Casimir bounds for Mn₇ as a 7-site fragment of the kagome lattice

All 7 sites are Mn³⁺ (s = 2). H = Σ J Sᵢ·Sⱼ over 8 bonds (model values, cm⁻¹):
J = −8 on 1–5, 2–5, 4–6, 5–7
J = 6 on 1–2, 2–3, 3–4, 3–6
Bound E₀, the lowest of its 78,125 energies, by splitting H into solvable pieces.

Bounds are rounded outwards (lower ones down, upper ones up). Gaps, the slack and its shares come from the printed numbers.

If H is a sum of pieces, E₀ is at least the sum of their lowest eigenvalues. S(A) sums the spins on the sites A, so S(A)² = Σ s(s+1) + 2Σ Sᵢ·Sⱼ. Two such spins of sizes a and b, coupled to c (written a ⊗ b → c), have S(A)·S(B) = [c(c+1) − a(a+1) − b(b+1)]/2. Images are under (4 6).

Minimizing each bond, E₀ ≥ −4×6×2×(2 + 1) − 4×8×2×2 = −272. That would need S₃·S(2,4,6) = −3×6 = −18, below its minimum −14.

A star is a site with some of its neighbours. A linear program shares the couplings among stars:
  6 S₃·S(2,4,6) ≥ −6×2×(6 + 1) = −84
  6 S₁·S₂ ≥ −6×2×(2 + 1) = −36
  −8 S₁·S₅ ≥ −8×2×2 = −32
  −8 S₂·S₅ ≥ −8×2×2 = −32
  −8 S₄·S₆ ≥ −8×2×2 = −32
  −8 S₅·S₇ ≥ −8×2×2 = −32
So E₀ ≥ −84 − 36 − 32 − 32 − 32 − 32 = −248. Triangles such as S(1,2,5)² gain nothing.

S(A)², S(B)² and S(A)·S(B) commute, so mixed pieces are solvable too, bonded or not:
  6 S₃·S(2,4,6) ≥ −6×2×(6 + 1) = −84
  −8 S₅·S(1,2) + 3 S(1,2)² is least at 2 ⊗ 2 → 4: −8×4 + 3×6 = −14
  −8 S₄·S₆ ≥ −8×2×2 = −32
  −8 S₅·S₇ ≥ −8×2×2 = −32
Subtract the squares' s(s+1) terms, 6×6 = 36. So E₀ ≥ −84 − 14 − 32 − 32 − 36 = −198.

Any state's mean energy bounds E₀ from above. A collinear state with 3 down frustrates 1–2 and gives −4×32 − 3×24 + 24 = −176. In a coupled state Sᵢ acts as gᵢS(A) (projection theorem), with g = 1 at first. Joining A to B adds the energy K times the product S(A)·S(B), where K = Σ J gᵢgⱼ over the bonds between them:
  Align S(2,4,6) to 6: g = 1/3, inner bonds −8×4 = −32.
  Align S(5,7) to 4: g = 1/2, inner bonds −8×4 = −32.
  S(2,4,6) with S₃, 6 ⊗ 2 → 4: product (20 − 42 − 6)/2 = −14, K = 3×6×(1/3) = 6, energy −84; g scales by (42 − 14)/20 = 7/5 and −2/5.
  S₁ with S(2,3,4,6), 2 ⊗ 4 → 4: product (20 − 6 − 20)/2 = −3, K = 6×(7/15) = 2.8, energy −8.4; g scales by (6 − 3)/20 = 3/20 and 17/20.
  S(1,2,3,4,6) with S(5,7), 4 ⊗ 4 → 8: product (72 − 20 − 20)/2 = 16, K = −8×(3/20)×(1/2) − 8×(119/300)×(1/2) = −164/75, energy −2624/75.
So E₀ ≤ −2×32 − 84 − 8.4 − 2624/75 = −14354/75, with S = 8.

method | certified E₀ | relative gap to −195.67
8 bonds | ≥ −272.00 | 39%
+ 15 stars | ≥ −248.00 | 27%
+ 2 triangles | ≥ −248.00 | 27%
4 pieces as above | ≥ −198.00 | 1.2%
SDP, ⟨O†O⟩ ≥ 0 for O linear in the spins (16 moments, <0.1 s) | ≥ −272.01 | 39%
SDP, O quadratic (167 moments, <0.1 s) | ≥ −196.80 | 0.58%
collinear | ≤ −176.00 | 10%
coupled | ≤ −191.38 | 2.2%
diagonalization (blocks ≤ 1260, 2 s) | −195.68 to −195.67 | 0

Uncertified ⟨Sᵢ·Sⱼ⟩, averaged over images, in the ground state (coupled state in brackets): −1.74 (−1.40) on 1–2, 2.39 (1.20) on 1–5, −4.42 (−4.67) on 2–3, 2.34 (3.17) on 2–5, −4.74 (−4.67) on 3–4, 4.00 (4.00) on 4–6, 4.00 (4.00) on 5–7. The last split's slack, −195.67 + 198 = 2.33, divides among its pieces by how far their means in that state (from unrounded correlations) exceed their minima:
piece | mean | minimum | share with images
−8 S₅·S(1,2) + 3 S(1,2)² | −12.3 | −14 | 73%
6 S₃·S(2,4,6) | −83.40 | −84 | 26%
−8 S₅·S₇ | −31.972 | −32 | 1%
−8 S₄·S₆ | −32 | −32 | 0%

Diagonalization finds S = 8 for the ground state. It puts other total spins, led by 7, above −195.20, so at least 0.47 cm⁻¹ higher.